Exactly solvable pieces for the spin-1 Heisenberg model on an eight-coordinated tetragonal net, J = (1, 1, 1/2)

Spins 1 sit on an infinite eight-coordinated tetragonal net. Its 3D cell has four sites (A1 to A4), and A2(−1,1,0) is A2 shifted by (−1,1,0) cells. Each cell's 16 bonds form three symmetry classes:
class 1, J₁ = 1: A1–A2, A1–A2(−1,1,0), A3–A4, A3–A4(1,1,0) (making chains)
class 2, J₂ = 1: A1–A3, A1–A3(−1,0,−1), A1–A4(0,1,0), A1–A4(0,0,−1), A2–A3(0,−1,0), A2–A3(0,0,−1), A2–A4, A2–A4(1,0,−1) (making separate nets)
class 3, J₃ = 1/2: A1–A1(0,0,1), A2–A2(0,0,1), A3–A3(0,0,1), A4–A4(0,0,1) (making chains)
H = Σ J Sᵢ·Sⱼ counts each bond once, with ħ = 1. Bound the ground-state energy per site, e.

Decimal bounds are rounded outwards (lower ones down, upper ones up). Gaps and percentages come from the printed numbers.

Let cₖ be the mean of ⟨S·S⟩ over class k. The classes have 1, 2 and 1 bonds per site, so e = c₁ + 2c₂ + (1/2)c₃. An operator inequality on a small piece, averaged over its symmetry copies, constrains c₁, c₂ and c₃ in any state. Minimizing e under such constraints gives a lower bound. A piece's sites are numbered as listed, and a sum of spins shares its letter with its quantum number.

Single bonds allow −2 ≤ c₁, c₂, c₃ ≤ 1, so e ≥ −7, with the optimum c = (−2, −2, −2).

Stars.
(a) On the six-arm star {A1, A2, A3, A4(0,1,0), A4(0,0,−1), A2(−1,1,0), A3(−1,0,−1)}, K = S₂+…+S₇ and T = S₁+K give S₁·K = (1/2)T(T+1) − (1/2)K(K+1) − 1, with minimum −7 at (K, T) = (6, 5) (next −6 at (5, 4), then −5 at (4, 3)). Its bonds 1–2, 1–6 (class 1) and 1–3, 1–4, 1–5, 1–7 (class 2) give 2c₁ + 4c₂ ≥ −7, which the last optimum's −12 violates.
(b) On the eight-arm star {A1, A2, A3, A1(0,0,1), A1(0,0,−1), A4(0,1,0), A4(0,0,−1), A2(−1,1,0), A3(−1,0,−1)}, K = S₂+…+S₉ and T = S₁+K give S₁·K = (1/2)T(T+1) − (1/2)K(K+1) − 1, with minimum −9 at (K, T) = (8, 7) (next −8 at (7, 6), then −7 at (6, 5)). Its bonds 1–2, 1–8 (class 1), 1–3, 1–6, 1–7, 1–9 (class 2) and 1–4, 1–5 (class 3) give 2c₁ + 4c₂ + 2c₃ ≥ −9, which the last optimum's −16 violates.
By (a) and (b), e = (1/4)(2c₁ + 4c₂) + (1/4)(2c₁ + 4c₂ + 2c₃) ≥ −7/4 − 9/4 = −4, now at c = (−1, −5/4, −1).

Complete multipartite pieces.
(c) On the square {A1, A2(−1,0,0), A4(0,0,−1), A3(−1,0,−1)} (opposite corners first), K = S₁+S₂, L = S₃+S₄ and T = K+L give K·L = (1/2)T(T+1) − (1/2)L(L+1) − (1/2)K(K+1), with minimum −6 at (K, L, T) = (2, 2, 0) (next −5 at (2, 2, 1)). Its four bonds of class 2 give 4c₂ ≥ −6, which the last optimum's −5 satisfies.
They gain nothing, as c = (−1, −5/4, −1) still satisfies all 9 inequalities kept for these pieces. The others aren't listed here.

Trial states give upper bounds.
Put A2 and A3 down and A1 and A4 up, reversing with each step along the first, second or third axis. Then 4 of 4, 8 of 8 and 4 of 4 bonds are antiparallel, so c = (−1, −1, −1) and e ≤ −7/2 = −3.5.
On each antiparallel bond, with i up and j down, now apply exp(−2iθ SˣᵢSʸⱼ), and write s = sin θ, u = cos θ. These gates commute, and a partner of spin S shortens a site's mean spin by u^(2S). Summing 2S over a site's partners gives m = 16. With g = uᵐ⁻¹, a gated bond's ⟨S·S⟩ is multiplied by gᵢgⱼ + s(gᵢ + gⱼ):
  c₁ = −u³⁰ − 2su¹⁵
  c₂ = −u³⁰ − 2su¹⁵
  c₃ = −u³⁰ − 2su¹⁵
At s = 0.06, c ≈ (−1.06414, −1.06414, −1.06414) and e ≤ −3.7244.

Each row keeps the pieces above it, except in the last column. Gaps run from the exact fractions above to the −3.7244 of the gated state, relative to its magnitude.
pieces added | inequalities kept for these pieces (the strongest for each left side) | e ≥ | gap | e ≥ from these and single bonds
single bonds | 6 | −7.0000 | 88% | −7.0000
stars | 18 | −4.0000 | 7.4% | −4.0000
complete multipartite pieces | 9 | −4.0000 | 7.4% | −4.7500
The last column also rests on:
  2c₁ + 3c₂ + c₃ ≥ −8, from equal weights on the complete bipartite graph of 2 + 3 sites {A1, A4, A2, A3, A1(0,0,1)}
  for complete multipartite pieces, e = (1/8)(4c₂) + (1/2)(2c₁ + 3c₂ + c₃) ≥ −3/4 − 4 = −19/4
Of the inequalities kept in all rows together, 23 aren't printed above, as no bound in the table needs them.

So −4.0000 ≤ e ≤ −3.7244. The gated state leaves slack 0.6152 in (a) and 0.4869 in (b). Multiplied by 1/4 and 1/4, that is 56% and 44% of the gap of 0.2756. With e ≤ −3.7244, single bonds and the lettered inequalities force c₁ ≤ 0.052; −1.500 ≤ c₂ ≤ −0.474; −1.552 ≤ c₃ ≤ −0.448.

Varying J₃ alone also uses:
  2c₁ + 2c₃ ≥ −5, from equal weights on the four-arm star {A1, A2, A1(0,0,1), A1(0,0,−1), A2(−1,1,0)}
  4c₂ + 2c₃ ≥ −7, from equal weights on the six-arm star {A1, A3, A1(0,0,1), A1(0,0,−1), A4(0,1,0), A4(0,0,−1), A3(−1,0,−1)}
The bound is then a broken line:
J₃ | optimal c | e ≥
0 to 1 | (−1, −5/4, −1) | −7/2 − J₃
1 to 2 | (−1, −1, −3/2) | −3 − (3/2)J₃